Three Coulomb attractions of strengths 1, 4 and 4 between masses 1, 1 and 2

In the 3D continuum (ħ = 1), three particles with masses 1, 1 and 2 have
H = p₁²/2 + p₂²/2 + p₃²/4 − 1/r₁₂ − 4/r₁₃ − 4/r₂₃.
E is the bottom of the spectrum at zero total momentum, with no exchange symmetry imposed.

Final and intermediate bounds are rounded outwards (lower ones down, upper ones up), with their coefficients rounded in the safe direction and the minima after the result to the nearest. Gaps come from the printed bounds.

1. Pairs. If the momentum k is conjugate to a separation r, then ak² − g/r is a hydrogen atom, so at least −g²/(4a). A sum of such terms is at least the sum of their minima. If each particle splits its kinetic energy equally among its pairs, they get a = 1/2, 3/8, 3/8, and E ≥ −(1/(1/2) + 2·16/(3/8))/4 = −131/6 ≥ −21.84.

2. Pairs at zero total momentum. Each of these momenta is conjugate to its pair's separation, and is squared using p₁ + p₂ + p₃ = 0:
k₁₂ = p₁/2 − p₂/2, k₁₂² = p₁²/2 + p₂²/2 − p₃²/4
k₁₃ = 0.77p₁ − 0.23p₃, k₁₃² = 0.77p₁² − 0.1771p₂² + 0.23p₃²
k₂₃ = 0.77p₂ − 0.23p₃, k₂₃² = −0.1771p₁² + 0.77p₂² + 0.23p₃²
The kinetic energy is at least 0.217k₁₂² + 0.66k₁₃² + 0.66k₂₃², term by term:
p₁²: (1/2)·0.217 + 0.77·0.66 − 0.1771·0.66 ≤ 1/2
p₂²: (1/2)·0.217 − 0.1771·0.66 + 0.77·0.66 ≤ 1/2
p₃²: −(1/4)·0.217 + 0.23·0.66 + 0.23·0.66 ≤ 1/4
So E ≥ −(1/0.217 + 2·16/0.66)/4 ≥ −13.28.

3. Local energy. The positive ψ = exp(−r₁₂/2 − 8r₁₃/3 − 8r₂₃/3) cancels every 1/r, and by Barta's inequality E is at least the least value of
Hψ/ψ = −1/4 − 16/3 − 16/3 − (4/3)·cos θ₁ − (4/3)·cos θ₂ − (32/9)·cos θ₃,
where θᵢ is the triangle's angle at i. With unit vectors eᵢ along the opposite sides, taken round the triangle, Σ wᵢ cos θᵢ = w₁w₂w₃(Σ 1/wᵢ² − |Σ eᵢ/wᵢ|²)/2. Dropping the square leaves ((32/9)·(4/3)/(4/3) + (32/9)·(4/3)/(4/3) + (4/3)·(4/3)/(32/9))/2 = 137/36. So E ≥ −14.73.

4. A trial state. Any state's mean energy bounds E from above. Put r₁₂ = x + y, r₁₃ = x + z, r₂₃ = y + z, with volume r₁₂r₁₃r₂₃ dx dy dz. For the weight exp(−αx − βy − γz), let Π = αβγ. In units of 1/Π³, the overlap (the integral of 1) is 2(α + β + γ)(αβ + αγ + βγ) − 4Π, and the integral of 1/r₁₂ is 2α²β² + (α + β + γ)Π. By parts, ψ = e^(−F) has ⟨p²⟩ = ⟨∇²F⟩/2. Take ψ = exp(−r₁₂/2 − 3r₁₃/2 − 3r₂₃/2).
ψ² has (α, β, γ) = (4, 4, 6), Π = 96 and overlap 2·14·64 − 4·96 = 1408. 1/r₁₂ gives 2·16² + 1344 = 1856, 1/r₁₃ gives 2·24² + 1344 = 2496 and 1/r₂₃ gives 2·24² + 1344 = 2496.
Then p₁² gives (1/2)·1856 + (3/2)·2496 = 4672, p₂² gives (1/2)·1856 + (3/2)·2496 = 4672 and p₃² gives (3/2)·2496 + (3/2)·2496 = 7488. The kinetic energy is (1/2)·4672 + (1/2)·4672 + (1/4)·7488 = 6544 and the net attraction is 1856 + 4·2496 + 4·2496 = 21824.
Multiplying the exponents by λ gives ⟨H⟩ ≤ 4.6478λ² − 15.5λ. At λ ≈ 1.667, E ≤ −15.5²/(4·4.6478) ≤ −12.92.

Result: −13.28 ≤ E ≤ −12.92. Relative to the trial state's total binding, 12.92, the gaps are 69.0% (equal shares), 2.8% (tuned shares) and 14.0% (local energy). A large basis gives −12.94 (uncertified), 0.34 above the lower bound and 0.02 below the upper.

In the trial state at λ = 1.667, ⟨p₁²⟩ ≈ 9.2209, ⟨p₂²⟩ ≈ 9.2209 and ⟨p₃²⟩ ≈ 14.779. The pair terms of step 2 then average:
12: 0.217·5.5262 − 2.1974 ≈ −1.00, against the minimum −1.15
13: 0.66·8.8662 − 4·2.9551 ≈ −5.97, against the minimum −6.06
23: 0.66·8.8662 − 4·2.9551 ≈ −5.97, against the minimum −6.06

Second case. Three particles with masses 1, 1 and 2 have
H = p₁²/2 + p₂²/2 + p₃²/4 − 2/r₁₂ − 1/r₁₃ − 2/r₂₃.

1. Pairs. If each particle splits its kinetic energy equally among its pairs, they get a = 1/2, 3/8, 3/8, and E ≥ −(4/(1/2) + 1/(3/8) + 4/(3/8))/4 = −16/3 ≥ −5.334.

2. Pairs at zero total momentum.
k₁₂ = 0.6p₁ − 0.4p₂, k₁₂² = 0.6p₁² + 0.4p₂² − 0.24p₃²
k₁₃ = 2p₁/3 − p₃/3, k₁₃² = 2p₁²/3 − 2p₂²/9 + p₃²/3
k₂₃ = p₂/2 − p₃/2, k₂₃² = −p₁²/4 + p₂²/2 + p₃²/2
The kinetic energy is at least 25k₁₂²/36 + 0.35k₁₃² + 0.6k₂₃², term by term:
p₁²: 0.6·(25/36) + (2/3)·0.35 − (1/4)·0.6 = 1/2
p₂²: 0.4·(25/36) − (2/9)·0.35 + (1/2)·0.6 = 1/2
p₃²: −0.24·(25/36) + (1/3)·0.35 + (1/2)·0.6 = 1/4
So E ≥ −(4/(25/36) + 1/0.35 + 4/0.6)/4 = −2006/525 ≥ −3.821.

3. Local energy. The positive ψ = exp(−r₁₂ − 2r₁₃/3 − 4r₂₃/3) cancels every 1/r, and by Barta's inequality E is at least the least value of
Hψ/ψ = −1 − 1/3 − 4/3 − (2/3)·cos θ₁ − (4/3)·cos θ₂ − (4/9)·cos θ₃,
where θᵢ is the triangle's angle at i. With unit vectors eᵢ along the opposite sides, taken round the triangle, Σ wᵢ cos θᵢ = w₁w₂w₃(Σ 1/wᵢ² − |Σ eᵢ/wᵢ|²)/2. Here that vector's length is at least 9/4 − 3/4 − 3/2 ≥ 0, so the cosine terms are largest on a line with particle 3 in the middle, where they give 4/3 + 2/3 − 4/9 = 14/9. So E ≥ −4.223.

4. A trial state. Take ψ = exp(−r₁₂ − r₁₃ − 3r₂₃/2).
ψ² has (α, β, γ) = (4, 5, 5), Π = 100 and overlap 2·14·65 − 4·100 = 1420. 1/r₁₂ gives 2·20² + 1400 = 2200, 1/r₁₃ gives 2·20² + 1400 = 2200 and 1/r₂₃ gives 2·25² + 1400 = 2650.
Then p₁² gives 2200 + 2200 = 4400, p₂² gives 2200 + (3/2)·2650 = 6175 and p₃² gives 2200 + (3/2)·2650 = 6175. The kinetic energy is (1/2)·4400 + (1/2)·6175 + (1/4)·6175 = 27325/4 and the net attraction is 2·2200 + 2200 + 2·2650 = 11900.
Multiplying the exponents by λ gives ⟨H⟩ ≤ 4.8108λ² − 8.3802λ. At λ ≈ 0.8710, E ≤ −8.3802²/(4·4.8108) ≤ −3.649.

Result: −3.821 ≤ E ≤ −3.649. Relative to the trial state's total binding, 3.649, the gaps are 46.2% (equal shares), 4.7% (tuned shares) and 15.7% (local energy). A large basis gives −3.658 (uncertified).

In the trial state at λ = 0.8710, ⟨p₁²⟩ ≈ 2.3507, ⟨p₂²⟩ ≈ 3.2990 and ⟨p₃²⟩ ≈ 3.2990. The pair terms of step 2 then average:
12: (25/36)·1.9383 − 2·1.3494 ≈ −1.353, against the minimum −1.440
13: 0.35·1.9337 − 1.3494 ≈ −0.673, against the minimum −0.714
23: 0.6·2.7113 − 2·1.6255 ≈ −1.624, against the minimum −1.667

Third case. Three particles with masses 1, 1 and 2 have
H = p₁²/2 + p₂²/2 + p₃²/4 − 2/r₁₂ − 1/r₁₃ − 6/r₂₃.

1. Pairs. If each particle splits its kinetic energy equally among its pairs, they get a = 1/2, 3/8, 3/8, and E ≥ −(4/(1/2) + 1/(3/8) + 36/(3/8))/4 = −80/3 ≥ −26.67.

2. Pairs at zero total momentum.
k₁₂ = 7p₁/8 − p₂/8, k₁₂² = 7p₁²/8 + p₂²/8 − 7p₃²/64
k₁₃ = 0.9p₁ − p₃/10, k₁₃² = 0.9p₁² − 0.09p₂² + p₃²/10
k₂₃ = 5p₂/8 − 3p₃/8, k₂₃² = −15p₁²/64 + 5p₂²/8 + 3p₃²/8
The kinetic energy is at least 0.495k₁₂² + 0.266k₁₃² + 0.739k₂₃², term by term:
p₁²: (7/8)·0.495 + 0.9·0.266 − (15/64)·0.739 ≤ 1/2
p₂²: (1/8)·0.495 − 0.09·0.266 + (5/8)·0.739 ≤ 1/2
p₃²: −(7/64)·0.495 + 0.1·0.266 + (3/8)·0.739 ≤ 1/4
So E ≥ −(4/0.495 + 1/0.266 + 36/0.739)/4 ≥ −15.14.

3. Local energy. The positive ψ = exp(−r₁₂ − 2r₁₃/3 − 4r₂₃) cancels every 1/r, and by Barta's inequality E is at least the least value of
Hψ/ψ = −1 − 1/3 − 12 − (2/3)·cos θ₁ − 4·cos θ₂ − (4/3)·cos θ₃,
where θᵢ is the triangle's angle at i. With unit vectors eᵢ along the opposite sides, taken round the triangle, Σ wᵢ cos θᵢ = w₁w₂w₃(Σ 1/wᵢ² − |Σ eᵢ/wᵢ|²)/2. Here that vector's length is at least 3/2 − 1/4 − 3/4 ≥ 0, so the cosine terms are largest on a line with particle 1 in the middle, where they give 4 + 4/3 − 2/3 = 14/3. So E ≥ −18.

4. A trial state. Take ψ = exp(−r₁₂ − 3r₁₃/2 − 9r₂₃/2).
ψ² has (α, β, γ) = (5, 11, 12), Π = 660 and overlap 2·28·247 − 4·660 = 11192. 1/r₁₂ gives 2·55² + 18480 = 24530, 1/r₁₃ gives 2·60² + 18480 = 25680 and 1/r₂₃ gives 2·132² + 18480 = 53328.
Then p₁² gives 24530 + (3/2)·25680 = 63050, p₂² gives 24530 + (9/2)·53328 = 264506 and p₃² gives (3/2)·25680 + (9/2)·53328 = 278496. The kinetic energy is (1/2)·63050 + (1/2)·264506 + (1/4)·278496 = 233402 and the net attraction is 2·24530 + 25680 + 6·53328 = 394708.
Multiplying the exponents by λ gives ⟨H⟩ ≤ 20.855λ² − 35.266λ. At λ ≈ 0.8455, E ≤ −35.266²/(4·20.855) ≤ −14.90.

Result: −15.14 ≤ E ≤ −14.90. Relative to the trial state's total binding, 14.90, the gaps are 79.0% (equal shares), 1.6% (tuned shares) and 20.8% (local energy). A large basis gives −14.94 (uncertified).

Since ⟨k²⟩ ≥ ⟨1/r⟩², step 2 also shows that the true ground state has Σ a(⟨1/r⟩ − g/(2a))² ≤ 15.14 − 14.90 = 0.24. Hence
⟨1/r₁₂⟩ lies within √(0.24/0.495) of 2/(2·0.495), so between 1.32 and 2.72; the trial state has 1.85.
⟨1/r₁₃⟩ lies within √(0.24/0.266) of 1/(2·0.266), so between 0.92 and 2.83; the trial state has 1.94.
⟨1/r₂₃⟩ lies within √(0.24/0.739) of 6/(2·0.739), so between 3.48 and 4.63; the trial state has 4.03.